Contact forces on a line: energy bounds for AAB, ABB and AABB with masses 1 : 2

Particles on a continuous line, at zero total momentum, have H = Σpᵢ²/2mᵢ − Σgᵢⱼ δ(xᵢ − xⱼ), with ħ = 1, masses m_A = 1 and m_B = 2, and couplings g_AA = −1, g_AB = 2 and g_BB = 3. Like particles are bosons. Bound the bottom E of the spectrum of AAB, ABB and AABB, and test its stability.

Bounds given as decimals are rounded outwards (lower ones down, upper ones up), and decimal values of ε down. Percentages come from the printed numbers.

Pairs. If the kinetic energy is shared out as Σaᵢⱼpᵢⱼ², with pᵢⱼ conjugate to xᵢ − xⱼ, each attractive pair contributes at least −g²/4a. With μ the reduced mass, the naive a = 1/[2μ(N − 1)], for N particles, drops the pairs' overall motion, and Hall and Post's a = (mᵢ + mⱼ)/(2μΣm) does not. Their optimized version also mixes spectators' momenta into each pᵢⱼ (particles are numbered alphabetically). Percentages are gaps to the best upper bound, relative to its size.
For AAB, the attractive pairs AB get a = 3/8 and E ≥ 2 × (−8/3) = −16/3 (156%), or a = 9/16 and E ≥ 2 × (−16/9) = −32/9 (71%). With p₁₃ = (p₁ − p₃)/2 − (21/64)p₂, the shares can be a = 0.7281, rounded down, and E ≥ −2.747 (32%).
For ABB, the attractive pairs AB and BB get a = (3/8, 1/4) and E ≥ 2 × (−8/3) − 9 = −43/3 (58%), or a = (9/20, 2/5) and E ≥ 2 × (−20/9) − 45/8 = −725/72 (11%). With p₁₂ = (p₁ − p₂)/2 − (1/4)p₃ and p₂₃ = (p₂ − p₃)/2, the shares can be a = (0.40816, 0.44897), rounded down, and E ≥ −9.912 (9.5%).
For AABB, the attractive pairs AB and BB get a = (1/4, 1/6) and E ≥ 4 × (−4) − 27/2 = −59/2 (135%), or a = (3/8, 1/3) and E ≥ 4 × (−8/3) − 27/4 = −209/12 (39%). With p₁₃ = (p₁ − p₃)/2 − (59/202)p₂ − (53/202)p₄ and p₃₄ = (p₃ − p₄)/2, the shares can be a = (0.39831, 0.41003), rounded down, and E ≥ −15.53 (24%).

Orderings. Cut space into the orderings of the particles, and split each contact's g into shares y and y′ for the two orderings that meet there. In one ordering, give the particles numbers u that step up by y from left to right. Completing the squares |∂ᵢΨ + 2mᵢuᵢΨ|², with Σmu shifted to 0, absorbs those shares and leaves the energy ε = −2[Σmu² − (Σmu)²/Σm], so E ≥ min ε. One choice is y = g/2. Another is Barta's, 2mᵢuᵢ = −∂ᵢ ln ψ for ψ = exp(−Σκᵢⱼ|xᵢ − xⱼ|) with κ = μg, and then ε is ψ's local energy. Mirror images are counted together.
For AAB, κ = −1/2 (AA) and 4/3 (AB).
ordering | ε for y = g/2 | 2mu from ψ | its ε
AAB | −11/8 | −5/6, −11/6, 8/3 | −137/36
ABA | −4 | −5/6, 0, 5/6 | −25/36
Halving is limited by ABA, where u = (0, 1, 2) and E ≥ −2[6 − 4²/4] = −4 (92%). Barta's choice is limited by AAB, and gives E ≥ −137/36 (83%).
For ABB, κ = 4/3 (AB) and 3 (BB).
ordering | ε for y = g/2 | 2mu from ψ | its ε
ABB | −47/5 | −8/3, −5/3, 13/3 | −161/18
BAB | −8 | −13/3, 0, 13/3 | −169/18
Halving is limited by ABB, where u = (0, 1, 5/2) and E ≥ −2[29/2 − 7²/5] = −47/5 (3.9%). Barta's choice is limited by BAB, and gives E ≥ −169/18 (3.7%).
For AABB, κ = −1/2 (AA), 4/3 (AB) and 3 (BB).
ordering | ε for y = g/2 | 2mu from ψ | its ε
AABB | −43/4 | −13/6, −19/6, −1/3, 17/3 | −185/12
ABAB | −44/3 | −13/6, −3, −1/2, 17/3 | −51/4
ABBA | −67/4 | −13/6, −3, 3, 13/6 | −331/36
BAAB | −19/4 | −17/3, 1/2, −1/2, 17/3 | −587/36
Halving is limited by ABBA, where u = (0, 1, 5/2, 7/2) and E ≥ −2[107/4 − (21/2)²/6] = −67/4 (33%). Barta's choice is limited by BAAB, and gives E ≥ −587/36 (30%).

Best shares. Maximizing min ε, with y + y′ ≥ g at each contact, is a convex problem, whose solution is rounded here. The last column compares its multipliers with the orderings' probabilities in the best one-term trial state, each rounded so that they add up to 1. For AAB:
ordering | y | ε | probability
AAB | −0.5, 1.25 | −2.250 | 0.600 / 0.478
ABA | 0.75, 0.75 | −2.250 | 0.400 / 0.522
So E ≥ −2.250 (8.0%, 0.05 s).
For ABB:
ordering | y | ε | probability
ABB | 0.936, 1.5 | −9.049 | 0.759 / 0.761
BAB | 1.064, 1.064 | −9.057 | 0.241 / 0.239
So E ≥ −9.057, and with six decimals in y, E ≥ −9.05024 (0.0069%, 0.01 s).
For AABB:
ordering | y | ε | probability
AABB | −0.5, 1.223, 1.5 | −12.67 | 0.352 / 0.313
ABAB | 0.504, 0.777, 1.321 | −12.67 | 0.295 / 0.295
ABBA | 0.679, 1.5, 0.679 | −12.67 | 0.279 / 0.325
BAAB | 1.496, −0.5, 1.496 | −12.68 | 0.074 / 0.067
So E ≥ −12.68, and with six decimals in y, E ≥ −12.67 (0.96%, 0.02 s).

Upper bounds. The state exp(−Σ c × gap between neighbours) is continuous if each rate c depends only on the two groups that the gap separates, and an ordering then has weight Π1/c, as does its mirror image.
For AAB, ψ has c = 5/6 (A|AB) and 8/3 (B|AA), and the weighted mean of its ε gives E ≤ −1.891. Rates (1.1, 2.4) give −2.051, and a sum of six such terms gives −2.084 (0.4 s).
For ABB, ψ has c = 8/3 (A|BB) and 13/3 (B|AB), and the weighted mean of its ε gives E ≤ −9.049. Rates (2.7, 4.3) give −9.04902, and a sum of six such terms gives −9.04962 (0.07 s).
For AABB, ψ has c = 13/6 (A|ABB), 17/3 (B|AAB), 16/3 (AA|BB) and 31/6 (AB|AB), and the weighted mean of its ε gives E ≤ −12.35. Rates (2.5, 5.5, 5.1, 5.4) give −12.50, and a sum of six such terms gives −12.55 (3.3 s).

Result. The same method bounds the fragments, whose energies are the break-up thresholds. For AAB, −2.250 ≤ E ≤ −2.084. The thresholds obey E(AB) ≥ −4/3 and E(AA) ≥ 0, so AAB is stable by at least 0.75. For ABB, −9.05024 ≤ E ≤ −9.04962. The thresholds obey E(BB) ≥ −9/2 and E(AB) ≥ −4/3, so ABB is stable by at least 4.5. For AABB, −12.67 ≤ E ≤ −12.55. The thresholds obey E(ABB) ≥ −9.06, E(BB) + E(AA) ≥ −4.50, E(AB) + E(AB) ≥ −2.67 and E(AAB) ≥ −2.25, so AABB is stable by at least 3.4.